Error bounds on the dipole moment μ_y of fluoramine

Fluoramine, NH₂F, has the mirror plane yz, with z pointing from N to F and the NH₂ bisector tilted by ω from −z towards +y. It has N–H = 1.03 Å, N–F = 1.42 Å, ∠HNH = 104° and ω = 70°. Ĥ is the Coulomb Hamiltonian of 8 electrons (10 more are frozen) in 8 orbitals: 5a′² 6a′² 2a″² 7a′² of Hartree–Fock (RHF) in cc-pVDZ, and the span of their 4 most occupied MP2 natural virtuals. Its rounded integrals define a finite-basis problem, not the continuum one. Energies are in mEh, with totals counted from E(RHF) = −154.971 Eh. The Fock levels are 5a′ −692 (66% on F), 6a′ −649 (74% on F), 2a″ −576 (63% on F), 7a′ −462 (75% on N), 8a′ 496 (62% on N), 9a′ 937, 3a″ 1354 and 10a′ 1428. Percentages are uncertified weights of orbitals on sets of like atoms and, below, of vectors in excitations i → a of the RHF determinant (only the largest are listed).

ψ is the lowest of 924 ¹A′ states (in Cs), and A is the dipole moment μ_y, Σqy over all charges q, about the centre of nuclear charge (in D). Operators are projected on these states. Enclose ⟨A⟩ in ψ from the means E, a and standard deviations σ, Δ of Ĥ, A in trial states φ: the normalized Møller–Plesset wavefunctions through a given order. A sharp floor under the second level may be used. Bounds are rounded outwards. Widths are taken from the printed bounds; other table entries, intermediate steps and diagnostics use unrounded values.

As an exception, ratios quoted in the text come from the printed numbers. Bounds on sin θ and the margin after ± are rounded up, and the worst-case cos θ down.

The one-electron matrix of A has the rounded eigenvalues −0.485, −0.311, −0.043, 0.299, 0.342, 0.615, 0.712, 1.263, and the frozen electrons add −0.235. Filling the unrounded ones from either end with 4 pairs gives A₋ = −1.32 ≤ A ≤ A₊ = 5.63. Shell by shell, RHF gives −0.2355 (frozen electrons) + 2×0.0447 (5a′) + 2×0.4059 (6a′) − 2×0.2329 (2a″) + 2×0.8724 (7a′) ≈ 1.945. The determinant's Δ² = 2×0.417² (7a′ → 8a′) + 2×0.298² (5a′ → 9a′) + 2×0.245² (6a′ → 10a′) + 2×0.225² (6a′ → 9a′) + 2×0.219² (5a′ → 10a′) + 2×0.212² (2a″ → 3a″) + … ≈ 1.00², and its σ² = 508² is 9.5% 6a′ 2a″ → 8a′ 3a″, 8.1% 5a′ 6a′ → 8a′ 10a′ and 6.9% 6a′ 2a″ → 3a″ 10a′. The second ¹A′ level (88% 7a′ → 8a′), rounded down, is β = 366. A verified Cholesky factorization of Ĥ − β plus a rank-one term proves that only ψ lies below it (this step needs the whole matrix, and is not timed below).

Write ψ = φ cos θ + χ sin θ, with χ ⊥ φ. Any admixture of levels above β adds to the spread of φ's energy, so (Temple, Eckart) tan θ ≤ σ/(β − E), which for order 1 is 135.4/(366 + 85.4): at worst, sin θ = 0.2874 and cos θ = 0.9578. If B ⪰ 0 has mean b in φ, Cauchy–Schwarz gives ⟨B⟩ ≥ ⟨ψ|B|φ⟩²/b ≥ (b cos θ − Δ sin θ)²/b for a positive bracket (Weinhold). Here a = 1.950 and Δ = 0.9820. For B = A + 1.32 the bracket is 3.270×0.9578 − 0.9820×0.2874 = 2.850, so ⟨A⟩ ≥ −1.32 + 2.850²/3.270 ≈ 1.16. For B = 5.63 − A the bracket is 3.680×0.9578 − 0.9820×0.2874 = 3.242, so ⟨A⟩ ≤ 5.63 − 3.242²/3.680 ≈ 2.78. Without Δ, the bound a ± (A₊ − A₋) sin θ = 1.950 ± 2.00 is 2.5 times as wide.

The same steps for each trial state, with the milliseconds taken to find it, give:
φ | dimension | ms | E | σ | a | Δ | sin θ ≤ | lower | upper
RHF | 1 | <0.1 | 0.0 | 508 | 1.945 | 1.00 | 0.812 | −0.96 | 5.15
order 1 | 87 | 0.5 | −85.4 | 135 | 1.950 | 0.982 | 0.288 | 1.16 | 2.78
order 2 | 625 | 0.8 | −90.1 | 33.6 | 1.959 | 0.981 | 0.0735 | 1.79 | 2.13
order 3 | 913 | 1 | −90.4 | 11.1 | 1.961 | 0.980 | 0.0243 | 1.912 | 2.011
order 4 | 924 | 1 | −90.5 | 4.01 | 1.962 | 0.979 | 0.00879 | 1.944 | 1.980
order 6 | 924 | 2 | −90.5 | 0.592 | 1.9631 | 0.979 | 0.00130 | 1.9605 | 1.9656
order 8 | 924 | 3 | −90.5 | 0.107 | 1.96322 | 0.979 | 0.000235 | 1.96276 | 1.96368

The RHF value, 1.944565, is first excluded by order 6, and order 8 proves that correlation in this space raises ⟨A⟩ by 0.01819 to 0.01912 D. ⟨A⟩ is positive, as order 1 is the first to prove. The width at order 8 is 4.9% of 0.0187, the distance from RHF's 1.9446 to the uncertified true 1.9633.

Diagonalization (uncertified) gives E₀ = −90.49 and ⟨A⟩ = 1.963274, and locates the slack. For some of the trial states, the table compares the bound on sin θ that an exact E₀ would allow with the true value, and then shows what the error χ is made of and how much it changes ⟨A⟩:
φ | E − E₀ | Eckart's √((E − E₀)/(β − E₀)) | true sin θ | χ | cosine of χ and (A − a)φ | linear term, sin 2θ ⟨χ, Aφ⟩ | ⟨A⟩ − a
order 1 | 5.0 | 0.11 | 0.046 | 55% doubles | 0.14 | 0.013 | 0.013
order 2 | 0.41 | 0.031 | 0.015 | 56% doubles | 0.16 | 0.0047 | 0.0046
order 3 | 0.051 | 0.011 | 0.0058 | 52% doubles | 0.17 | 0.0019 | 0.0019
order 4 | 0.0073 | 0.0040 | 0.0023 | 51% doubles | 0.20 | 0.00092 | 0.00092
order 6 | 0.00020 | 0.00067 | 0.00045 | 49% doubles | 0.26 | 0.00022 | 0.00022

At order 2, the bound on sin θ is 4.9 times the truth: it allows for an error only 456 above E₀, while the root-mean-square excitation is 2220. For order 2, (A − a)φ is 96% singles and χ mainly doubles, and taking the two as parallel overstates the linear term 6.2-fold.

With order 8's sin θ ≤ 0.000235, other observables are bounded too:
observable | range | RHF | a | Δ | lower | upper
occupation of 8a′, the number of electrons in that orbital | [0, 2] | 0 | 0.03810 | 0.252 | 0.03798 | 0.03822
number of promoted electrons, the total occupation of the orbitals that RHF leaves empty | [0, 8] | 0 | 0.07060 | 0.375 | 0.07042 | 0.07078

Varying N–H, with new orbitals, order 8 gives:
N–H | β − E | σ | sin θ ≤ | range | a | Δ | lower | upper
0.90 Å | 469 | 0.0902 | 0.000193 | [−0.97, 6.05] | 1.90022 | 0.730 | 1.89993 | 1.90051
1.03 Å | 456 | 0.107 | 0.000235 | [−1.32, 5.63] | 1.96322 | 0.979 | 1.96276 | 1.96368
1.20 Å | 437 | 0.234 | 0.000535 | [−7.4, 7.2] | 1.9664 | 2.32 | 1.9639 | 1.9690
1.40 Å | 406 | 0.727 | 0.00180 | [−9.9, 9] | 1.772 | 2.80 | 1.762 | 1.783

So ⟨A⟩ is higher at 1.20 Å than at any other value shown.